Ising model on the checkerboard lattice, with J₁, J₂, J₄ and Y

The infinite checkerboard lattice consists of the integer points (x, y) with x + y odd, with metric R² = x² + y². Only symmetries that also keep the grid of points with x and y both even count. Each site has a spin σ = ±1, and H = Σ J σᵢσⱼ + Σ Y σᵢσⱼσₖσₗ, counting each pair once, with couplings labelled by symmetry class. Y acts on every image of the square (1,0), (0,1), (2,1), (1,2) (1/2 per site).

class | R² | example | pairs per site
1 | 2 | (1,0) to (0,1) | 2
2 | 4 | (−1,0) to (1,0) | 1
4 | 10 | (3,0) to (0,1) | 4

Bound the ground-state energy per site, E₀, for (J₁, J₂, J₄, Y) = (3, 1, −1, 1), (−3, 2, 1, −1) and (3, 1, 2, 1).

With spatial averages C = ⟨σᵢσⱼ⟩ and U = ⟨σᵢσⱼσₖσₗ⟩, the energy per site is E = 2J₁C₁ + J₂C₂ + 4J₄C₄ + (1/2)YU. An inequality that holds in every state of a small cluster can be averaged over all the cluster's symmetry images. That makes it a linear constraint on these moments in any configuration, periodic or not. Below, a, b, c, … are the values on a cluster's sites, in order, and brackets give the classes of their pairs. Each step adds a constraint that the last optimum violates, and minimizes E again. The steps were picked from a wider search, with the final certificate known.

For (3, 1, −1, 1), E = 6C₁ + C₂ − 4C₄ + (1/2)U. Term by term, E ≥ −23/2 at the moments (C₁, C₂, C₄, U) = (−1, −1, 1, −1).
On the triangle a (0,−1), b (3,0), c (0,1) [ac in class 2; ab, bc in 4], ⟨(a−b+c)²⟩ = 3 + 2C₂ − 4C₄ ≥ 1, as the sum is odd, so L₁ = 1 + C₂ − 2C₄ ≥ 0. It was −2 at the last optimum; now linear programming gives E ≥ −19/2 at (−1, 1, 1, −1).
On the triangle a (1,0), b (3,0), c (0,1) [ac in 1; ab in 2; bc in 4], (a−b+c)² ≥ 1 gives L₂ = 1 + C₁ − C₂ − C₄ ≥ 0. It was −2; now E ≥ −49/6 at (−1, −1/3, 1/3, −1).
On (−1,0), (1,0), (0,1) [ac, bc in 1; ab in 2], (a+b+c)² ≥ 1 gives L₃ = 1 + 2C₁ + C₂ ≥ 0. It was −4/3; now E ≥ −11/2 at (−1/2, 0, 1/2, −1).
On the square a (1,0), b (0,1), c (2,1), d (1,2), add these lines, whose means follow the arrows:
  ab + ac + bd + cd → 4C₁
  2abcd → 2U
Over 2⁴ states the least sum is −2, so L₄ = 1 + 2C₁ + U ≥ 0. It was −1; now E ≥ −5 at (−1/2, 0, 1/2, 0).
On a (−1,0), b (1,0), c (0,1), d (2,1), e (1,2), add:
  2ac + bc + bd + ce + de → 6C₁
  −2ad → −2C₄
  be − cd → 0, in a further class 2′, with R² = 4
  bcde → U
Over 2⁵ states the least sum is −3, so L₅ = 3 + 6C₁ − 2C₄ + U ≥ 0. It was −1; now E ≥ −9/2 at (−1/2, 0, 1/2, 1).
The certificate is E + 9/2 = L₁ + L₂ + L₃ + (1/2)L₅, in which no term is negative. From above, a search of periodic cells suggests σ = −1 only where 3x + y ≡ 1, 3 mod 8 (8-site cell). Per cell 12 of 16, 4 of 8 and 8 of 32 pairs are antiparallel, which matches the optimum, so E₀ = −9/2.
Relative to the ordering energy (a uniformly random configuration’s energy minus this one’s), 9/2, the gap went 156%, 111%, 81%, 22%, 11%, 0, and dropping one constraint reopens it to 30% (L₁) or 11% (L₅). Dropping just L₂ or L₃ costs nothing. For general couplings the multipliers are (J₂ − J₁ − 6J₄)/4 on L₁, (J₁ − J₂ − 2J₄ − 2Y)/2 on L₂, (3J₁ + J₂ + 2J₄ − 4Y)/4 on L₃ and Y/2 on L₅. Varying J₄ alone, the proof holds for −3 ≤ J₄ ≤ −1/3. Above −1/3 the structure is beaten by σ = −1 only where x ≡ 0 mod 2 (2-site cell), with moments (−1, 1, −1, 1).

For (−3, 2, 1, −1), E = −6C₁ + 2C₂ + 4C₄ − (1/2)U. With L₁ to L₅, E ≥ −25/2 at (1, −1, −1, 1).
On the sites of L₃, (a+b−c)² ≥ 1 gives L₆ = 1 − 2C₁ + C₂ ≥ 0. It was −2; now E ≥ −17/2 at (1, 1, −1, 1).
On the sites of L₂, (b+c−a)² ≥ 1 gives L₇ = 1 − C₁ − C₂ + C₄ ≥ 0. It was −2; now E ≥ −43/6 at (1/3, −1/3, −1, 1).
On the sites of L₁, (a+b+c)² ≥ 1 gives L₈ = 1 + C₂ + 2C₄ ≥ 0. It was −4/3; now E ≥ −11/2 at (1/2, 0, −1/2, 1).
The certificate is E + 11/2 = (9/4)L₆ + (3/2)L₇ + (5/4)L₈ + (1/2)(1 − U). Take σ = −1 only where x − y ≡ 1, 3 mod 8 (8-site cell). Per cell 4 of 16, 4 of 8 and 24 of 32 pairs are antiparallel, which matches the optimum, so E₀ = −11/2.
Relative to the ordering energy, 11/2, the gap went 127%, 55%, 30%, 0, and dropping one constraint reopens it to 55% (L₆), 55% (L₇) or 30% (L₈). The simpler choice of σ = +1 everywhere has moments (1, 1, 1, 1), so the certificate's nonzero term is L₈ = 4, and it lies (5/4)·4 = 5 above the lower bound.

For (3, 1, 2, 1), E = 6C₁ + C₂ + 8C₄ + (1/2)U. With L₁ to L₈, E ≥ −25/2 at (−1, 1, −1, 1).
The certificate is E + 25/2 = L₃ + (1/2)L₄ + 3(1 + C₁) + 8(1 + C₄). Take σ = −1 only where x ≡ 0 mod 2 (2-site cell). Per cell 4 of 4, 0 of 2 and 8 of 8 pairs are antiparallel, which matches the optimum, so E₀ = −25/2.
As U = 1 + L₄ − 2(1 + C₁), and U ≤ 1 always, any configuration within ε of E₀ has 1 − (2/3)ε ≤ U ≤ 1.

The searches whose results were kept took 0.5 s.